Ground-state energy in 24 dimensions of matter with the Gaussian core exp(−5r²)

Identical classical particles lie in 24 dimensions at mean density 1, with the pair energy v(r) = exp(−5r²). Bound e₀, the infimum of the energy per particle e over all periodic configurations, with any cell and any number of particles in it.

Bounds are rounded outwards (lower ones down, upper ones up). Gaps come from the printed bounds, and shares of the slack are rounded so that they add up.

Write v = s + w with s ≥ 0 and ŵ ≥ 0. This Gaussian has v̂(0) = (π/5)¹² = 0.003786, less than v(0) = 1, so take s = v and w = 0. Poisson summation gives
e = b + ½ Σ n s(r) + ½ Σ m ŵ(k),
where n is the mean number of partners at distance r, m ≥ 0 is the Bragg intensity at |k| > 0 (1 for each reciprocal vector of a lattice), and transforms use exp(−2πik·x). Both sums are nonnegative, as in Onsager's argument, so e₀ ≥ b = [ŵ(0) − w(0)]/2 = 0.

Crystals, with the nonzero sum taken over all shells and its tail bounded:
crystal | first two r (n) | ½ Σ n s | first two k (m) | e, at most
Leech | 2 (196560), 2.449 (1.68×10⁷) | 0.00020336 | 2 (196560), 2.449 (1.68×10⁷) | 0.00020336
D₂₄⁺ | 1.414 (1104), 2 (170064) | 0.025236824 | 1.414 (1104), 2 (170064) | 0.02523683
D₂₄ | 1.374 (1104), 1.943 (170064) | 0.044469061 | 1.029 (48), 1.456 (1104) | 0.04446907
D₂₄* | 1.029 (48), 1.456 (1104) | 0.135018714 | 1.374 (1104), 1.943 (170064) | 0.13501872
ℤ²⁴ | 1 (48), 1.414 (1104) | 0.18943322 | 1 (48), 1.414 (1104) | 0.18943322

The sums can't both be small. For any radial Schwartz function g, Σ n g(r) − Σ m ĝ(k) = ĝ(0) − g(0), so g ≤ s and ĝ ≥ −ŵ give Cohn and Kumar's bound e₀ ≥ b + [ĝ(0) − g(0)]/2. One shell, the same in r and k, satisfies this identity for every cubic in x = πr² times e⁻ˣ if x² − 21x + 91 = 0 and n = m = eˣ/((1/6)x − 1). The larger root is x = 14.89, so r = 2.1769 and n = 1972000. A cubic can thus gain at most (1972000/2)(5.126×10⁻¹¹ + 0), which rounds up to 5.06×10⁻⁵. With x = πr² and y = πk², the transform takes x, x², x³ times e⁻ˣ to 12 − y, 156 − 26y + y², 2184 − 546y + 42y² − y³ times e⁻ʸ. So
g = (0.000101 + (4.5×10⁻⁶)x + (5.87×10⁻⁶)x² − (4.02×10⁻⁷)x³) e⁻ˣ has
ĝ = (0.000192752 + (6.2372×10⁻⁵)y − (1.1014×10⁻⁵)y² + (4.02×10⁻⁷)y³) e⁻ʸ.
Interval arithmetic proves both inequalities for this pair, which gains 4.5876×10⁻⁵: e₀ ≥ 0.00004.

Optimized polynomials, verified in the same way. Gaps are relative to the upper bound. The shells (uncertified) are the first with a weight over 0.001 in the relaxed optimum, the cheapest n, m ≥ 0 that obey Poisson's formula to that degree. No configuration need have them.
degree | r (n) | k (m) | lower bound | gap | seconds
3 | 2.177 (1.97×10⁶) | 2.177 (1.97×10⁶) | 0.000050 | 75% | 0.03
7 | 2.073 (5.25×10⁵), 2.66 (1.70×10⁸) | 2.073 (5.25×10⁵), 2.66 (1.70×10⁸) | 0.0001219 | 40% | 0.04
11 | 2.032 (3.07×10⁵), 2.543 (4.85×10⁷) | 2.033 (3.07×10⁵), 2.543 (4.85×10⁷) | 0.0001639 | 19% | 0.05
19 | 2.007 (216714), 2.471 (2.15×10⁷) | 2.007 (216714), 2.471 (2.15×10⁷) | 0.00019394 | 4.6% | 0.08
31 | 2.001 (198798), 2.452 (1.73×10⁷) | 2.001 (198798), 2.452 (1.73×10⁷) | 0.00020056 | 1.4% | 0.2
So 0.00020056 ≤ e₀ ≤ 0.00020336. Cohn, Kumar, Miller, Radchenko and Viazovska proved the Leech lattice optimal for every Gaussian, so it is the true ground state here.

On the Leech crystal, the slack n (s − g)/2 or m (ŵ + ĝ)/2 of the last g is shared as 0.1% at r = 2, 0.3% at r = 2.449, 0.8% at r = 2.828, 0.1% at k = 2, 0.2% at k = 2.449, 0.7% at k = 2.828 and 97.8% farther out.

With the g of degree 31, Σ n (s − g) is at most twice the gap of 2.80×10⁻⁶ in any configuration at least as good as the best crystal here. For r ≤ 1.6, s − g ≥ 2.2×10⁻⁶, so a particle averages at most 2.6 partners there, where an ideal gas has 153. For r ≤ 1.8, s − g ≥ 4.3×10⁻⁸, so a particle averages at most 131 partners there, where an ideal gas has 2600. For 2.1 ≤ r ≤ 2.25, s − g ≥ 3.5×10⁻¹¹, so a particle averages at most 160000 partners there, where an ideal gas has 440000.